25 free fermions in a polyomino of 14 squares

· A B C ·
· D E F ·
· G H I ·
J K L M N

A to N are unit squares. Spinless fermions fill the lowest 25 levels λₙ of the continuum −∇² in their union, which has hard walls. Bound each level and the total energy. Which level is sin πx sin πy?

Bounds are rounded outwards (lower ones down, upper ones up). Gaps and percentages come from the printed bounds.

With area 14, the Li–Yau bound on the sum is 2π×25²/14 ≥ 280.4. Cutting the region into rectangles, and freeing each side that isn't entirely wall, lowers every level. A rectangle's levels are π² times the sum of (half-waves/length)² along x and y:

piece | size | hard on | levels/π²
ABCDEFGHI | 3×3 | left, right, top | (1/3)² + (1/6)² = 5/36; (1/3)² + (1/2)² = 13/36; (2/3)² + (1/6)² = 17/36; (2/3)² + (1/2)² = 25/36; (1/3)² + (5/6)² = 29/36; 1 + (1/6)² = 37/36; (2/3)² + (5/6)² = 41/36; 1 + (1/2)² = 5/4; (1/3)² + (7/6)² = 53/36; 1 + (5/6)² = 61/36; (2/3)² + (7/6)² = 65/36; (4/3)² + (1/6)² = 65/36; (4/3)² + (1/2)² = 73/36; (1/3)² + (3/2)² = 85/36; 1 + (7/6)² = 85/36; (4/3)² + (5/6)² = 89/36; too high: (2/3)² + (3/2)² = 97/36
JKLMN | 5×1 | left, right, bottom | (1/5)² + (1/2)² = 29/100; (2/5)² + (1/2)² = 41/100; (3/5)² + (1/2)² = 61/100; (4/5)² + (1/2)² = 89/100; 1 + (1/2)² = 5/4; (6/5)² + (1/2)² = 169/100; (7/5)² + (1/2)² = 221/100; (1/5)² + (3/2)² = 229/100; (2/5)² + (3/2)² = 241/100; too high: (3/5)² + (3/2)² = 261/100

Hard partitions raise every level:

piece | size | levels/π²
ABCDEFGHIKLM | 3×4 | (1/3)² + (1/4)² = 25/144; (1/3)² + (1/2)² = 13/36; (2/3)² + (1/4)² = 73/144; (1/3)² + (3/4)² = 97/144; (2/3)² + (1/2)² = 25/36; (2/3)² + (3/4)² = 145/144; 1 + (1/4)² = 17/16; (1/3)² + 1 = 10/9; 1 + (1/2)² = 5/4; (2/3)² + 1 = 13/9; 1 + (3/4)² = 25/16; (1/3)² + (5/4)² = 241/144; (4/3)² + (1/4)² = 265/144; 1 + 1 = 2; (2/3)² + (5/4)² = 289/144; (4/3)² + (1/2)² = 73/36; (4/3)² + (3/4)² = 337/144; (1/3)² + (3/2)² = 85/36; 1 + (5/4)² = 41/16; (2/3)² + (3/2)² = 97/36; (4/3)² + 1 = 25/9; (5/3)² + (1/4)² = 409/144; (5/3)² + (1/2)² = 109/36; too high: (1/3)² + (7/4)² = 457/144
J, N | 1×1 | 1 + 1 = 2; too high: 1 + 2² = 5

Crouzeix–Raviart levels μₙ on triangles of diameter at most h give 1/λₙ ≤ 1/μₙ + (0.1893h)² (Liu). This proves λ₃₀ ≥ 33.7, which lets the Lehmann–Goerisch method turn 29 piecewise polynomial Ritz functions into lower bounds. Level by level, there are four lower bounds and two upper ones:

n | ≥ cut | ≥ enclosing 5×4 box | ≥ Liu | ≥ Lehmann | ≤ Ritz | ≤ partitioned
1 | 1.37 | 1.01 | 1.69 | 1.69400 | 1.69401 | 1.72
2 | 2.86 | 2.19 | 3.49 | 3.50033 | 3.50034 | 3.57
3 | 3.56 | 2.86 | 4.87 | 4.89524 | 4.89525 | 5.01
4 | 4.04 | 4.04 | 6.50 | 6.52922 | 6.52923 | 6.65
5 | 4.66 | 4.16 | 6.51 | 6.53545 | 6.53547 | 6.86
6 | 6.02 | 5.94 | 9.35 | 9.39182 | 9.39184 | 9.94
7 | 6.85 | 6.02 | 9.70 | 9.77439 | 9.77442 | 10.49
8 | 7.95 | 6.93 | 10.76 | 10.81792 | 10.81793 | 10.97
9 | 8.78 | 7.13 | 11.36 | 11.43348 | 11.43350 | 12.34
10 | 10.14 | 8.78 | 12.76 | 12.83745 | 12.83748 | 14.26
11 | 11.24 | 9.10 | 13.70 | 13.77794 | 13.77795 | 15.43
12 | 12.33 | 10.26 | 14.90 | 14.99854 | 14.99856 | 16.52
13 | 12.33 | 10.48 | 16.16 | 16.27064 | 16.27066 | 18.17
14 | 14.53 | 11.44 | 16.58 | 16.70303 | 16.70305 | 19.74
15 | 16.67 | 11.86 | 18.05 | 18.21649 | 18.21651 | 19.74
16 | 16.72 | 12.33 | 19.58 | 19.73920 | 19.73921 | 19.74
17 | 17.82 | 13.42 | 19.60 | 19.75117 | 19.75122 | 19.81
18 | 17.82 | 14.82 | 19.71 | 19.88034 | 19.88038 | 20.02
19 | 20.01 | 15.42 | 22.27 | 22.47242 | 22.47254 | 23.10
20 | 21.81 | 15.81 | 23.00 | 23.25440 | 23.25446 | 23.31
21 | 22.60 | 16.18 | 24.48 | 24.69673 | 24.69700 | 25.30
22 | 23.30 | 16.67 | 25.86 | 26.12762 | 26.12796 | 26.60
23 | 23.30 | 17.00 | 26.21 | 26.56593 | 26.56627 | 27.42
24 | 23.78 | 18.97 | 26.40 | 26.67442 | 26.67486 | 28.04
25 | 24.39 | 19.73 | 28.17 | 28.54617 | 28.54657 | 29.89

Below, bracketing sums the cut and partitioned columns, and the finer Liu row and the last row sum theirs. The other rows are separate runs. Rows with a polynomial degree use Lehmann–Goerisch and Ritz, on meshes that are plain or graded towards the re-entrant corners. Liu's totals are compared with the last upper bound.

method | size | total ≥ | total ≤ | gap/upper | time
bracketing | 2 and 3 pieces | 334 | 415 | 20% | –
Liu, h = 0.35 | 636 edges | 349.5 | – | 12% | 90 ms
Liu, h = 0.088 | 10608 edges | 391.6 | – | 0.88% | 2.2 s
degree 2 | 189 functions | no bound, as Ritz value 29 is 34.52 | 410.1 | – | 20 ms
degree 3 | 451 functions | 392.7 | 395.9 | 0.81% | 70 ms
degree 3, graded | 655 functions | 393.4 | 395.7 | 0.58% | 90 ms
degree 5, graded | 2471 functions | 395.0843 | 395.0867 | 0.00061% | 0.4 s

The function sin πx sin πy vanishes on every grid line, so 2π² = 19.739… is an exact level. Only the enclosure of λ₁₆ contains it, so it is that level, and simple. It has 14 nodal domains, where Courant's theorem allows 16.